The vertical singlet–triplet gap of germylene, by partitioning

Germylene, GeH₂, lies in the yz plane, with z pointing from Ge along the bisector of its two equal bonds. It has Ge–H = 1.60 Å and ∠HGeH = 91°. Ĥ is the Coulomb Hamiltonian of 6 electrons (28 more are frozen) in 6 orbitals: 8a₁² 4b₂² 9a₁² of Hartree–Fock (RHF) in cc-pVDZ, and the 3 virtual combinations closest to the STO-3G space. Its rounded integrals define a finite-basis problem, not the continuum one. Energies are in mEh, with totals counted from E(RHF) = −2076.444 Eh. The Fock levels are 8a₁ −673 (67% on Ge), 4b₂ −435 (62% on H), 9a₁ −337 (79% on Ge), 4b₁ 94 (100% on Ge), 5b₂ 347 (62% on Ge) and 10a₁ 446 (54% on Ge). Percentages are uncertified weights of orbitals on sets of like atoms and, below, of vectors in excitations i → a of the RHF determinant (only the largest are listed). The active orbitals are then relaxed to minimize the mean energy of the two states below (CASSCF), and keep their names.

Bound G = E(triplet) − E(singlet) between the lowest states of each spin in these orbitals (labels in C₂v), from growing sets of perturbatively selected configurations. Bounds are rounded outwards. Widths are taken from the printed bounds; other table entries, intermediate steps and diagnostics use unrounded values.

As an exception, the bounds on G come from the printed bounds on the two energies. The Ritz bound U is rounded up.

Each set starts from the heaviest configuration in its spin's lowest state, as found by an untimed diagonalization. The kept configurations give a Ritz bound U, with residual r. Replacing Ĥ's block among the others by anything smaller gives a lower bound, as a small Schur complement. Two choices are a flat floor q, and a scaled diagonal U + κ(D − U), with D each configuration's mean energy. The best q and κ are found from that whole block, and proved by Cholesky factorizations. For small r, the scaled bound is usually about U − e₂/κ, where e₂ = Σr²/(D − U) is the second-order correction.

The singlet (56 ¹A₁ states) starts from RHF's occupations. Its largest second-order terms are 6.68 (4b₂ 9a₁ → 5b₂ 10a₁), 6.22 (9a₁² → 4b₁²) and 5.82 (4b₂² → 5b₂²). With a residual norm of 210.00 and q = 176, the flat bound is 88.94 − √(87.06² + 210.00²) ≈ −138.4.
kept | ms | U | ‖r‖ | q | flat bound | e₂ | κ | scaled bound | state that limits κ
1 | 6 | 1.9 | 210 | 176 | −138.4 | 43.3 | 0.47 | −74.6 | 57% 9a₁² → 4b₁²
2 | 5 | −4.1 | 203 | 398 | −89.0 | 35.2 | 0.54 | −63.7 | 31% 4b₂² → 4b₁²
5 | 5 | −13.8 | 187 | 441 | −82.8 | 28.3 | 0.58 | −60.8 | 30% 4b₂² → 4b₁²
10 | 5 | −32.8 | 114 | 443 | −61.1 | 9.35 | 0.59 | −49.3 | 29% 4b₂² → 4b₁²
16 | 5 | −40.7 | 54.9 | 532 | −46.9 | 1.81 | 0.66 | −43.8 | 20% 4b₂² 9a₁ → 4b₁² 10a₁
25 | 5 | −41.9 | 39.7 | 721 | −44.2 | 0.835 | 0.71 | −43.2 | 23% 4b₂² 9a₁ → 4b₁² 10a₁
With 16 kept, the scaled bound is 0.97 under the uncertified −42.829, and the flat one 4.1. Plain U − e₂ is no bound: with 1 kept it gives −41.4, above that −42.829.

The triplet (51 ³B₁ states) starts from 9a₁ → 4b₁. Its largest second-order terms are 5.82 (4b₂² 9a₁ → 4b₁ 5b₂²), 5.47 (8a₁ 4b₂ → 4b₁ 5b₂) and 5.12 (8a₁ 4b₂ 9a₁ → 4b₁ 5b₂ 10a₁). With a residual norm of 199.29 and q = 277, the flat bound is 158.88 − √(118.12² + 199.29²) ≈ −72.8.
kept | ms | U | ‖r‖ | q | flat bound | e₂ | κ | scaled bound | state that limits κ
1 | 5 | 40.8 | 199 | 277 | −72.8 | 39.1 | 0.49 | −28.0 | 45% 8a₁ → 4b₁
2 | 5 | 36.9 | 195 | 427 | −43.8 | 33.4 | 0.59 | −15.8 | 33% 4b₂ 9a₁ → 4b₁ 5b₂
5 | 4 | 32.7 | 188 | 435 | −42.4 | 30.0 | 0.61 | −14.1 | 35% 9a₁² → 4b₁ 10a₁
15 | 5 | 20.6 | 154 | 448 | −34.2 | 20.1 | 0.64 | −11.5 | 37% 4b₂ 9a₁ → 4b₁ 5b₂
16 | 6 | 16.1 | 133 | 448 | −24.6 | 15.3 | 0.65 | −8.0 | 38% 4b₂ 9a₁ → 4b₁ 5b₂
23 | 5 | 7.5 | 100 | 484 | −15.4 | 6.80 | 0.72 | −2.4 | 38% 4b₂ 9a₁ → 4b₁ 5b₂
With 16 kept, the scaled bound is 8.4 under the uncertified 0.440, and the flat one 25. Plain U − e₂ is no bound: with 1 kept it gives 1.7, above that 0.440. Ignoring the signs outside the kept 16, as Gershgorin's discs do, would cut κ from 0.65 to 0.36.

Factorizations show that no other symmetry of either spin in this space falls below its bound. Row by row, with the better lower bound, G lies in [−29.9, 115.4], [−11.7, 100.6], [−0.3, 93.5], [21.3, 69.9], [32.7, 59.9] and [39.5, 50.7]. The last is [1.07, 1.38] eV, with a width of 26% of the uncertified |G| = 43.27 mEh. In this space the singlet is lower, as row 4 is the first to show.

Varying ∠HGeH, with new orbitals and about 45% kept:
∠HGeH | singlet | energy | triplet | energy | G
91° | ¹A₁, 94% RHF's occupations | [−43.2, −41.9] | ³B₁, 95% 9a₁ → 4b₁ | [−2.4, 7.5] | [39.5, 50.7]
110° | ¹A₁, 94% RHF's occupations | [−36.7, −35.4] | ³B₁, 96% 9a₁ → 4b₁ | [−14.1, −4.2] | [21.3, 32.5]
130° | ¹A₁, 92% RHF's occupations | [−14.1, −12.7] | ³B₁, 96% 9a₁ → 4b₁ | [−12.3, −5.6] | [0.4, 8.5]
150° | ¹A₁, 88% RHF's occupations | [21.0, 22.9] | ³B₁, 95% 9a₁ → 4b₁ | [0.7, 4.8] | [−22.2, −16.2]
170° | ¹A₁, 69% RHF's occupations | [61.4, 63.4] | ³B₁, 94% 9a₁ → 4b₁ | [19.1, 23.4] | [−44.3, −38.0]

So G falls at each step from 91° to 170°, and it has opposite signs at 130° and 150°.